Magnetization steps of spins 1 on a closed ladder of 4 rungs with crossed diagonals

All 8 sites have spin s = 1. H = Σ J Sᵢ·Sⱼ over 20 bonds:
J = 2 on 1–5, 2–6, 3–7, 4–8
J = 1 on 1–2, 1–4, 1–6, 1–8, 2–3, 2–5, 2–7, 3–4, 3–6, 3–8, 4–5, 4–7, 5–6, 5–8, 6–7, 7–8
Bound the lowest energy E(S) of each total spin. With M the total Sᶻ, which M are provably the ground state's in H − hM?

Bounds on E(S) are rounded outwards (lower ones down, upper ones up). Gaps, steps and percentages come from the printed numbers.

The polarized state has E(8) = 16×1 + 4×2 = 24. A magnon Σ uᵢS⁻ᵢ lowers this by ε if εuᵢ = Σⱼ J sⱼ(uᵢ − uⱼ). Here Σⱼ J sⱼ is 6 on every site, which leads to ε(ε − 4)²(ε − 8)⁵ = 0. The largest ε is 8 (5-fold). With each spin split into 2s spins 1/2, magnons are bosons whose hard cores and SᶻSᶻ repulsion (J > 0) only raise the energy, so E(8 − k) ≥ 24 − 8k, and ε is the saturation field. A mode with this ε has u = 1 on {1} and −1 on {5}, and 0 elsewhere. Another lives on {3,7}. No bond joins these sets, so the bound is attained for k ≤ 2, and M jumps by at least 2 at h = 8.

For S = 2, split H − 2M into solvable pieces, whose minima add up to a lower bound. S(A) sums the spins on the sites A. M′ is a piece's own M:
  0.5 S(1,2,5,6)² − M′ is least at spin 0: 0.5×0 − 1×0 = 0; likewise S(1,4,5,8)², S(2,3,6,7)² and S(3,4,7,8)²
Bonds in several pieces get their full J: 2×1 = 2 on 1–5 (and bonds equivalent by symmetry). The pieces' fields total 2×1 = 2 on every site. Subtract the squares' s(s+1) terms, 16. The sum is −16, so at M = S, E(S) ≥ −16 + 2S.

A moment bound minimizes ⟨H⟩ requiring only ⟨O†O⟩ ≥ 0 for spin polynomials O of a given degree (at degree 3, scalars and vectors on connected sites), and that S² acts as S(S+1) in the moments used. From degree 2 it also uses two facts about a sector's lowest state: ⟨[H, Sᵢ·Sⱼ×Sₖ]⟩ = 0, and ⟨[O, [H, O]]⟩ ≥ 0 for O = Σ c Sᵢ·Sⱼ. At S = 2 the sizes are 3 (<0.1 s), 22 (<0.1 s) and 89 (0.1 s) moments. Certified bounds on E(S), with the pieces retuned for each S:
S | multiplets | magnons ≥ | pieces ≥ | degree 1 ≥ | degree 2 ≥ | degree 3 ≥ | trial ≤
7 | 7 | 16.000 | 16.000 | 11.999 | 15.499 | 15.888 | 16.000
6 | 28 | 8.000 | 8.000 | 4.999 | 7.999 | 7.999 | 8.000
5 | 76 | 0.000 | 2.000 | −1.001 | 1.499 | 1.503 | 2.001
4 | 154 | −8.000 | −4.000 | −6.001 | −4.001 | −4.001 | −3.999
3 | 238 | −16.000 | −8.000 | −10.001 | −8.501 | −8.493 | −7.999
2 | 280 | −24.000 | −12.000 | −13.001 | −12.001 | −12.001 | −11.999
1 | 232 | −32.000 | −14.000 | −15.001 | −14.501 | −14.175 | −13.999
0 | 91 | −40.000 | −16.000 | −16.001 | −16.001 | −16.001 | −15.999

Relative to the spectrum's width, about 24 + 15.999 = 39.999, the worst gaps to the trial energies are 60% for magnons (at S = 0), mere rounding for pieces, 10% for degree 1 (at S = 7), 1.3% for degree 2 (at S = 1) and 1.2% for degree 3 (at S = 5).

M = S is lowest wherever its trial energy − hS is below the lower bound − hS′ of every other spin S′. That proves these steps below saturation:
  M = 0 between h = 0 and −14 + 15.999 = 1.999
  M = 2 between h = −11.999 + 14 = 2.001 and −8 + 11.999 = 3.999
  M = 4 between h = −3.999 + 8 = 4.001 and 2 + 3.999 = 5.999
  M = 6 between h = 8 − 2 = 6 and 16 − 8 = 8
The widest of these, at 3/4 of the full M, spans 25% of the saturation field. The table leaves M = 1, 3 and 5 undecided.